Which of these lower bounds are real? 7 electrons in 7 orbitals of MnCN⁺ with its Mn–C bond stretched to 4.15 Å

MnCN⁺, with its Mn–C bond stretched from 1.99 to 4.15 Å. It lies along z. We keep 7 electrons in 7 atom-centred combinations of ROHF/def2-SVP orbitals of the sextet, and freeze the other 30. They are 1 = s(Mn), 2 = sp(C→Mn), 3 = dxy(Mn), 4 = dx²−y²(Mn), 5 = dyz(Mn), 6 = dxz(Mn), 7 = dz²(Mn).
H = Σ h_pq E_pq + ½ Σ (pq|rs) (E_pq E_rs − δ_qr E_ps), where E_pq = a†_p↑ a_q↑ + a†_p↓ a_q↓. It is defined by these rounded integrals, in millihartree, with h_pq = h_qp and (pq|rs) = (qp|rs) = (rs|pq). Any others are small, and are set to zero.
h11 = −2378, h22 = −1776, h33 = −4584, h44 = −4584, h55 = −4588, h66 = −4588, h77 = −4587, h12 = −32, h17 = −70, h27 = 19
(11|11) = 259, (11|22) = 161, (11|33) = 341, (11|44) = 341, (11|55) = 341, (11|66) = 341, (11|77) = 342, (22|22) = 626, (22|33) = 144, (22|44) = 144, (22|55) = 146, (22|66) = 146, (22|77) = 147, (33|33) = 885, (33|44) = 847, (33|55) = 816, (33|66) = 816, (33|77) = 805, (44|44) = 885, (44|55) = 816, (44|66) = 816, (44|77) = 805, (55|55) = 886, (55|66) = 816, (55|77) = 837, (66|66) = 886, (66|77) = 837, (77|77) = 885
(12|12) = 2, (13|13) = 6, (14|14) = 6, (15|15) = 6, (16|16) = 6, (17|17) = 7, (34|34) = 19, (35|35) = 35, (36|36) = 35, (37|37) = 40, (45|45) = 35, (46|46) = 35, (47|47) = 40, (56|56) = 35, (57|57) = 24, (67|67) = 24
(11|17) = 3, (11|27) = −1, (22|12) = −3, (22|17) = 2, (22|27) = 3, (33|12) = −2, (33|17) = 13, (33|27) = −5, (44|12) = −2, (44|17) = 13, (44|27) = −5, (55|12) = −1, (55|17) = 15, (55|27) = −5, (55|47) = 18, (66|12) = −1, (66|17) = 15, (66|27) = −5, (66|47) = −18, (77|12) = −1, (77|17) = 17, (77|27) = −6
(15|36) = 1, (15|45) = −1, (15|57) = 1, (16|35) = 1, (16|46) = 1, (16|67) = 1, (35|46) = 16, (35|67) = 9, (36|45) = −16, (36|57) = 9, (37|56) = −18, (45|57) = −9, (46|67) = 9

Several shortcuts offer a lower bound on the lowest sextet level without proving a gap. The aim is to refute each with a trial state, or else to prove it properly. The exact low levels and their states were computed first, by diagonalization. No proof relies on them, but they were used to pose the problem, and help to choose where to start and when to stop. A ket such as |uduuuuu⟩ is the normalized, spin-adapted configuration with those occupations n1, n2, …, where u and d are single electrons that raise and lower the running spin by ½ (Condon–Shortley phases, creators in orbital order). Numbers are shown rounded, so 0.00 need not be exactly zero, and bounds are rounded outwards. Any number whose inputs aren't all shown comes from unrounded values, and a list of the lowest or largest may stop within a tie.

Setting up
E₁ ≤ E₂ ≤ … are the levels of H on the 48 sextet configurations of 7 electrons.
Measure energies from ⟨uduuuuu|H|uduuuuu⟩ = −16615.5. The mean field of |uduuuuu⟩, F_pq = h_pq + Σ_r n_r [(pq|rr) − ½(pr|rq)], has F11 = −398, F22 = −576, F33 = −440, F44 = −440, F55 = −440.5, F66 = −440.5, F77 = −439 and F12 = −40.5, with the rest at most 3.5 in size.
The lowest diagonal energies:
  |uduuuuu⟩ at 0
  ⟨uuduuuu|H|uuduuuu⟩ = −2(12|12) + (13|13) − ⅓(14|14) − ⅓(15|15) − ⅓(16|16) − ⅓(17|17) + ⅔(34|34) + ⅔(35|35) + ⅔(36|36) + ⅔(37|37) = −2·2 + 6 − ⅓·6 − ⅓·6 − ⅓·6 − ⅓·7 + ⅔·19 + ⅔·35 + ⅔·35 + ⅔·40 = 79.7
  ⟨02uuuuu|H|02uuuuu⟩ = F22 − F11 + ½(11|11) + ½(22|22) − (11|22) − (12|12) = −576 + 398 + ½·259 + ½·626 − 161 − 2 = 101.5 (s(Mn) → sp(C→Mn))
  |uuuduuu⟩ at 107, |uuuuduu⟩ at 131

A trial state for E₁
Let ψ be the normalized lowest state in a trial space of selected configurations, with the mean μ (an upper bound), the residual r = (H − μ)ψ and the variance σ² = |r|². Select |uduuuuu⟩, |02uuuuu⟩ and |20uuuuu⟩. Their matrix's lower triangle:
  |uduuuuu⟩: 0
  |02uuuuu⟩: −59.4, 101.5
  |20uuuuu⟩: −55.15, 2, 457.5
Then μ = −32.37 and σ² = 378. Here ψ = 0.91|uduuuuu⟩ + 0.40|02uuuuu⟩ + 0.10|20uuuuu⟩. The trial space holds the lowest configuration and the two that couple to it most. It was picked from eight simple trial spaces, favouring those for which the exact level shows that shortcuts fail. If the first level is E and the second is at least β > μ, then ⟨(H − E)(H − β)⟩ ≥ 0 gives Temple's bound E ≥ μ − σ²/(β − μ), whose last term is the loss.

The shortcuts (none of them proved, with Δ = H_ff − μ)
  (a) Temple's formula with the second Ritz value: β = 127 gives −32.37 − 378/159 = −34.7
  (b) Temple's formula with the second diagonal energy: β = 80 gives −32.37 − 378/112 = −35.7
  (c) Weinstein's μ − σ, as some level lies within σ of μ: −32.4 − √378 = −51.8
  (d) Second order, μ − Σ r²/Δ, as if it overshot: −32.4 − (11²/112 + 8.0²/139 + 6.2²/163 + …) = −34.7
  (e) The line through the lowest configuration's and ψ's variance and mean, at zero variance: −32.4·7010/(7010 − 378) = −34.2

What could they have missed?
A configuration with coupling r that lies Δ higher should lower a state by the gain √(Δ²/4 + r²) − Δ/2. The gains for ψ add up to 2.3, as if its residual lay 378/2.3 = 160 above μ, so any β much above 130 is suspect. But the residual can't warn of a state that ψ barely couples to. Each low configuration, less the gains from those above it:
  |uduuuuu⟩: 0 − 38 = −38, with 0.91 in ψ
  |uuduuuu⟩: 80 − 81 = −1, with r = 11
  |02uuuuu⟩: 101.5 − 0.5 = 101, with 0.40 in ψ
  |uuuduuu⟩: 107 − 45 = 62, with r = 8.0

To second order, E₁ ≈ −35. So try to prove E₁ > −51.8, which takes a lower bound on E₁.

A lower bound on E₁
The bootstrap bounds an operator from below by writing it, at fixed electron number and spin, as a constant plus spin-summed squares |O|² = O†O of combinations of aa, a†a† or a†a (the P, Q and G conditions). Its certificates are checked exactly but not printed. The bootstrap of H itself gives E₁ ≥ −43. Below, S_pq = ½ a†_p σ a_q is a spin density and P†_pq creates a normalized singlet pair. In |uduuuuu⟩ the squares add up to 43, with 11 from densities, 12 from spin densities, 7 from hole pairs and the rest from electron pairs. That includes 12 from 25|S_21 − 0.9S_12 − 0.4S_22 + 0.3S_11 + …|² and 5.8 from 355|P†_22 + 0.13P†_12 + …|².

Hence E₁ ≥ −43, which is above −51.8. So (c) is true.

To second order, E₁ ≈ −34.7. So try to prove E₁ < −34.2, which takes an upper bound on E₁.

Improving the trial state for E₁
Each addition cancels its share of σ², but brings new residuals.
Candidates to add:
  |uuuuudu⟩: r = 0.91·5.6 = 5.1, Δ = 170, gain 0.15, share 7%
  |uuuuduu⟩: r = 0.91·6.8 = 6.19, Δ = 163, gain 0.23, share 10%
  |uuuduuu⟩: r = 0.91·8.8 = 8.0, Δ = 139, gain 0.46, share 17%
  |uuduuuu⟩: r = 0.91·12.4 = 11.3, Δ = 112, gain 1.1, share 34%
This step's goal is to bring the upper bound on E₁ below −34.3. Steps of one configuration were tried first, but the best falls short of that. Add |uuuduuu⟩ and |uuduuuu⟩, the best two of these for μ. Then μ = −34.58 and σ² = 548.

Hence E₁ ≤ −34.5, which is below −34.2. So (e) is false.

To second order, E₁ ≈ −37.4. So try to prove E₁ < −34.7, which takes an upper bound on E₁.

Improving the trial state for E₁
Candidates to add:
  |uuuuuud⟩: r = 11, Δ = 173, gain 0.70, share 22%
  |uuuuudu⟩: r = 11.58, Δ = 172, gain 0.78, share 24%
  |uuuuduu⟩: r = 14.2, Δ = 165, gain 1.2, share 37%
Add |uuuuduu⟩, the best one of these for μ. Then μ = −36.0 and σ² = 500. Instead, |uuuuuud⟩ gives μ = −35.4, σ² = 504; |uuuuudu⟩ gives μ = −35.4, σ² = 532.

Hence E₁ ≤ −36, which is below −35.7. So (a), (b) and (d) are false.

Result
So E₁ lies in [−43, −36], a window of 7.
  (a) −34.74: false, by at least 1.2
  (b) −35.74: false, by at least 0.26
  (c) −51.8: true, with at least 8.8 to spare
  (d) −34.7: false, by at least 1.3
  (e) −34.21: false, by at least 1.7
Diagonalization gives E₁ = −39.29 and E₂ = 8 (computed).

A second case: 7 electrons in 7 orbitals of MnCN⁺ with its Mn–C bond stretched to 2.85 Å

MnCN⁺, with its Mn–C bond stretched from 1.99 to 2.85 Å. It lies along z. We keep 7 electrons in 7 localized ROHF/def2-SVP orbitals of the sextet, and freeze the other 30. Filled in the mean field: 1 = σ(Mn–C). Half filled: 2 = dxy(Mn), 3 = dx²−y²(Mn), 4 = dyz(Mn), 5 = dxz(Mn), 6 = dz²(Mn). Empty: 7 = σ*(Mn–C).
Now H has these integrals:
h11 = −2430, h22 = −4682, h33 = −4682, h44 = −4693, h55 = −4693, h66 = −4677, h77 = −2394, h16 = −192, h17 = −146, h67 = −76
(11|11) = 500, (11|22) = 251, (11|33) = 251, (11|44) = 258, (11|55) = 258, (11|66) = 261, (11|77) = 285, (22|22) = 884, (22|33) = 846, (22|44) = 816, (22|55) = 816, (22|66) = 802, (22|77) = 331, (33|33) = 884, (33|44) = 816, (33|55) = 816, (33|66) = 802, (33|77) = 331, (44|44) = 886, (44|55) = 816, (44|66) = 834, (44|77) = 331, (55|55) = 886, (55|66) = 834, (55|77) = 331, (66|66) = 879, (66|77) = 331, (77|77) = 270
(12|12) = 1, (13|13) = 1, (14|14) = 2, (15|15) = 2, (16|16) = 5, (17|17) = 70, (23|23) = 19, (24|24) = 35, (25|25) = 35, (26|26) = 39, (27|27) = 6, (34|34) = 35, (35|35) = 35, (36|36) = 39, (37|37) = 6, (45|45) = 35, (46|46) = 24, (47|47) = 6, (56|56) = 24, (57|57) = 6, (67|67) = 7
(11|16) = −9, (11|17) = −113, (11|67) = 13, (22|16) = 38, (22|17) = 54, (22|67) = 15, (33|16) = 38, (33|17) = 54, (33|67) = 15, (44|13) = 1, (44|16) = 41, (44|17) = 53, (44|36) = 18, (44|67) = 17, (55|13) = −1, (55|16) = 41, (55|17) = 53, (55|36) = −18, (55|67) = 17, (66|16) = 44, (66|17) = 52, (66|67) = 19, (77|16) = 4, (77|17) = −12, (77|67) = 4
(12|26) = 2, (12|27) = 2, (12|45) = −1, (13|36) = 2, (13|37) = 2, (14|25) = 1, (14|34) = −1, (14|46) = 2, (14|47) = 3, (15|24) = 1, (15|35) = 1, (15|56) = 2, (15|57) = 3, (16|17) = 11, (16|67) = 3, (17|67) = −5, (24|35) = 15, (24|56) = 9, (24|57) = 1, (25|34) = −15, (25|46) = 9, (25|47) = 1, (26|45) = −18, (34|46) = −9, (34|47) = −1, (35|56) = 9, (35|57) = 1, (46|47) = 1, (56|57) = 1

Several shortcuts offer a lower bound on the lowest sextet level without proving a gap. The aim is to refute each with a trial state, or else to prove it properly. Again the exact levels and states were used to pose the problem, and help to choose where to start and when to stop.

Setting up
E₁ ≤ E₂ ≤ … are the levels of H on the 48 sextet configurations of 7 electrons.
Measure energies from ⟨2uuuuu0|H|2uuuuu0⟩ = −17362. The mean field of |2uuuuu0⟩ has F11 = −656.5, F22 = −523, F33 = −523, F44 = −518.5, F55 = −518.5, F66 = −511.5, F77 = −254.5, F16 = −25 and F67 = 11.5, with the rest at most 0.5 in size.
The lowest diagonal energies:
  |2uuuuu0⟩ at 0, |uduuuuu⟩ at 205, |uuuuuud⟩ at 214, |uuduuuu⟩ at 235, |uuuduuu⟩ at 260.5, |uuuuudu⟩ at 262

A trial state for E₁
Select |2uuuuu0⟩, |0uuuuu2⟩, |0uuuu2u⟩ and |uuuuuud⟩. Their matrix's lower triangle:
  |2uuuuu0⟩: 0
  |0uuuuu2⟩: 70, 574
  |0uuuu2u⟩: −11, −11, 848
  |uuuuuud⟩: −7.6, −103, −5.4, 214
Then μ = −8.6 and σ² = 442. Here ψ = 0.99|2uuuuu0⟩ − 0.12|0uuuuu2⟩ − 0.02|uuuuuud⟩ + 0.01|0uuuu2u⟩. The trial space holds the lowest configuration and the three that couple to it most. It was picked from eight simple trial spaces, favouring those for which the exact level shows that shortcuts fail.

The shortcuts (none of them proved, with Δ = H_ff − μ)
  (a) Temple's formula with the second Ritz value: β = 187 gives −8.6 − 442/196 = −10.9
  (b) Temple's formula with the second diagonal energy: β = 205 gives −8.6 − 442/214 = −10.7
  (c) Weinstein's μ − σ, as some level lies within σ of μ: −8.6 − √442 = −29.6
  (d) Second order, μ − Σ r²/Δ, as if it overshot: −8.6 − (14²/214 + 8.2²/244 + 6.8²/269 + …) = −10.3
  (e) The line through the lowest configuration's and ψ's variance and mean, at zero variance: −8.6·5170/(5170 − 442) = −9.4

What could they have missed?
The gains for ψ add up to 1.7, as if its residual lay 442/1.7 = 260 above μ, so any β much above 250 is suspect. Each low configuration, less the gains from those above it:
  |2uuuuu0⟩: 0 − 9 = −9, with 0.99 in ψ
  |uduuuuu⟩: 205 − 104 = 101, with r = 14
  |uuuuuud⟩: 214 − 64 = 150, with −0.02 in ψ
  |uuduuuu⟩: 235 − 24 = 211, with r = 8.2

To second order, E₁ ≈ −10. So try to prove E₁ > −29.6, which takes a lower bound on E₁.

A lower bound on E₁
The bootstrap of H itself gives E₁ ≥ −12.5. In |2uuuuu0⟩ the squares add up to 12.5, with 0.3 from densities, 10 from spin densities, 2 from hole pairs and the rest from electron pairs. That includes 9.8 from 176|S_17 + 0.4S_77 − 0.2S_71 + …|² and 2.1 from 278|P†_11 − 0.8P†_17 + 0.09P†_77 + …|².

Hence E₁ ≥ −12.5, which is above −29.6. So (c) is true.

To second order, E₁ ≈ −10.3. So try to prove E₁ < −9.4, which takes an upper bound on E₁.

Improving the trial state for E₁
Candidates to add:
  |uuuduuu⟩ (σ → σ*): r = 0.123·33 + 0.992·3.2 − 0.023·20 + 0.011·4.6 = 6.8, Δ = 269, gain 0.17, share 10%
  |uuduuuu⟩: r = 0.123·45 + 0.992·3.3 − 0.023·28 + 0.011·6.5 = 8.2, Δ = 244, gain 0.28, share 15%
  |uduuuuu⟩: r = 0.123·78 + 0.992·5.7 − 0.023·49 + 0.011·11 = 14.2, Δ = 214, gain 0.94, share 46%
Add |uduuuuu⟩, the best one of these for μ. Then μ = −9.6 and σ² = 394. Instead, |uuuduuu⟩ gives μ = −8.8, σ² = 434; |uuduuuu⟩ gives μ = −8.9, σ² = 436.

Hence E₁ ≤ −9.6, which is below −9.4. So (e) is false.

To second order, E₁ ≈ −10.9. So try to prove E₁ < −10.3, which takes an upper bound on E₁.

Improving the trial state for E₁
Candidates to add:
  |uuuuduu⟩: r = 7.1, Δ = 273, gain 0.185, share 13%
  |uuuduuu⟩: r = 9.2, Δ = 270, gain 0.31, share 21%
  |uuduuuu⟩: r = 10.7, Δ = 245, gain 0.47, share 29%
  |uuuuu02⟩ (σ dz²(Mn) → σ*²): r = 9.3, Δ = 542, gain 0.16, share 22%
This step's goal is to bring the upper bound on E₁ below −10.4. Steps of one configuration were tried first, but the best falls short of that. Add |uuuduuu⟩ and |uuduuuu⟩, the best two of these for μ. Then μ = −10.5 and σ² = 259. Choosing by share gives μ = −10.3, σ² = 245.

Hence E₁ ≤ −10.5, which is below −10.3. So (d) is false.

To second order, E₁ ≈ −11.3. So try to prove E₁ < −10.7, which takes an upper bound on E₁.

Improving the trial state for E₁
The largest |r| are 9.8 on |uuuuu02⟩, 8.6 on |uuuuduu⟩ and 6.7 on |uuuuudu⟩. Add all above 5, which takes the trial space from seven to 11 configurations. Then μ = −11.3 and σ² = 0.328.

Hence E₁ ≤ −11.3, which is below −10.9. So (a) and (b) are false.

Result
So E₁ lies in [−12.5, −11.3], a window of 1.2.
  (a) −10.9: false, by at least 0.4
  (b) −10.7: false, by at least 0.6
  (c) −29.6: true, with at least 17 to spare
  (d) −10.34: false, by at least 0.96
  (e) −9.43: false, by at least 1.8
Diagonalization gives E₁ = −11.31 and E₂ = 118 (computed).